Levels of the one-dimensional well 1/(20 + cosh(x)), from integrals of the potential

On the whole line, H = −d²/dx² − g v(x), with v = 1/(20 + cosh(x)). Write its levels as −κ², with κ₁ > κ₂ > …. Bound κ₁ for g = 0.4, 1.2, 3.1, 6, 10 and 30, using only integrals of v and its derivatives. Relative errors are in brackets.

Bounds are rounded outwards (lower ones down, upper ones up). Percentages come from the printed numbers.

The Faddeev–Zakharov trace identities say that Σκ = I₁ + m₀, Σκ³ = I₃ − 3m₂, Σκ⁵ = I₅ + 5m₄ and Σκ⁷ = I₇ − 7m₆. The I are the Korteweg–de Vries integrals below, and mₙ = −∫₀^∞ kⁿ ln|t(k)| dk/π, where t is the transmission amplitude. Since |t| ≤ 1, the mₙ are moments of a positive measure, and dropping them gives bounds that alternate in direction.

Here v′ = −sinh(x)/(20 + cosh(x))² and v″ = 2 sinh²(x)/(20 + cosh(x))³ − cosh(x)/(20 + cosh(x))². Over the whole line, and enclosed in interval arithmetic,
∫v ≈ 0.3692873
∫v² ≈ 0.01349811
∫v³ ≈ 0.0005521294
∫v⁴ ≈ 0.00002357287
∫v′² ≈ 0.0008185070
∫vv′² ≈ 0.000020168013
∫v″² ≈ 0.0001778451

I₁ = (1/4)∫gv ≈ 0.09232182g
I₃ = (3/16)∫g²v² ≈ 0.002530896g²
I₅ = (5/32)∫(g³v³ − g²v′²/2) ≈ 0.00008627022g³ − 0.00006394586g²
I₇ = (35/256)∫(g⁴v⁴ − 2g³vv′² + g²v″²/5) ≈ 3.222853×10⁻⁶ g⁴ − 5.514691×10⁻⁶ g³ + 4.862952×10⁻⁶ g²

For g ≤ 3.1 there is exactly one level: I₁ > 0 requires one, a wall at x = 0 removes at most one, and a validated node count finds none on either side of it. So κ₁ lies above I₁ and I₅^(1/5) (if I₅ > 0), and below I₃^(1/3) and I₇^(1/7). Cauchy–Schwarz does better: m₂² ≤ m₀m₄ raises the lower bound, and m₄² ≤ m₂m₆ lowers the upper one. Errors are measured from the middle of the node count's interval.
- g = 0.4: the four integrals are about 0.0369287, 0.000404943, −4.71004×10⁻⁶ and 5.07637×10⁻⁷. So κ₁ is above 0.0369 (40%), and below 0.0740 (20%) and 0.1262 (105%). Cauchy–Schwarz leaves 0.0470 (24%) to 0.0697 (13%), and node counting gives 0.06157 < κ₁ < 0.06158.
- g = 1.2: the four integrals are about 0.110786, 0.00364449, 0.0000569929 and 4.15617×10⁻⁶. So κ₁ is above 0.110 (26%) and 0.1416 (4.7%), and below 0.1539 (3.6%) and 0.171 (15%). Cauchy–Schwarz leaves 0.1446 (2.6%) to 0.1514 (1.9%), and node counting gives 0.14851 < κ₁ < 0.14852.
- g = 3.1: the four integrals are about 0.286198, 0.0243219, 0.00195556 and 0.000180082. So κ₁ is above 0.2861 (0.92%) and 0.2872 (0.54%), and below 0.28974 (0.34%) and 0.2918 (1.1%). Cauchy–Schwarz leaves 0.28827 (0.17%) to 0.28888 (0.046%), and node counting gives 0.288747 < κ₁ < 0.288748.

With any number of levels, κ₁³ ≤ I₃, κ₁⁷ ≤ I₇ and κ₁² ≥ I₅/I₃. If κ₁³ has to exceed I₃/2, then κ₁⁵ + (I₃ − κ₁³)^(5/3) ≥ I₅ is stronger.
- g = 6: the four integrals are about 0.553931, 0.0911123, 0.0163323 and 0.00316071. So κ₁ is below 0.450 (2.5%) and 0.43937 (0.10%), and above 0.423 (3.6%) and 0.4376 (0.30%). As I₁ exceeds the best upper bound, there are at least two levels. Node counting gives 0.438924 < κ₁ < 0.438925, and numerically κ ≈ 0.4389 and 0.1726, whose cubes make up 98% of I₃.
- g = 10: the four integrals are about 0.923218, 0.253090, 0.0798756 and 0.0272001. So κ₁ is below 0.633 (6.3%) and 0.5976 (0.34%), and above 0.561 (5.8%) and 0.59533 (0.038%). As I₁ exceeds the best upper bound, there are at least two levels. Node counting gives 0.595558 < κ₁ < 0.595559, and numerically κ ≈ 0.5956 and 0.3467, whose cubes make up 99.9% of I₃.
- g = 30: the four integrals are about 2.76965, 2.27781, 2.27174 and 2.46599. So κ₁ is below 1.32 (19%) and 1.138 (3.0%), and above 0.99 (10%). As I₁ exceeds twice the best upper bound, there are at least three levels. Node counting gives 1.1046 < κ₁ < 1.1047, and numerically κ ≈ 1.1047, 0.88637, 0.60189 and 0.23851, whose cubes make up 99.9% of I₃.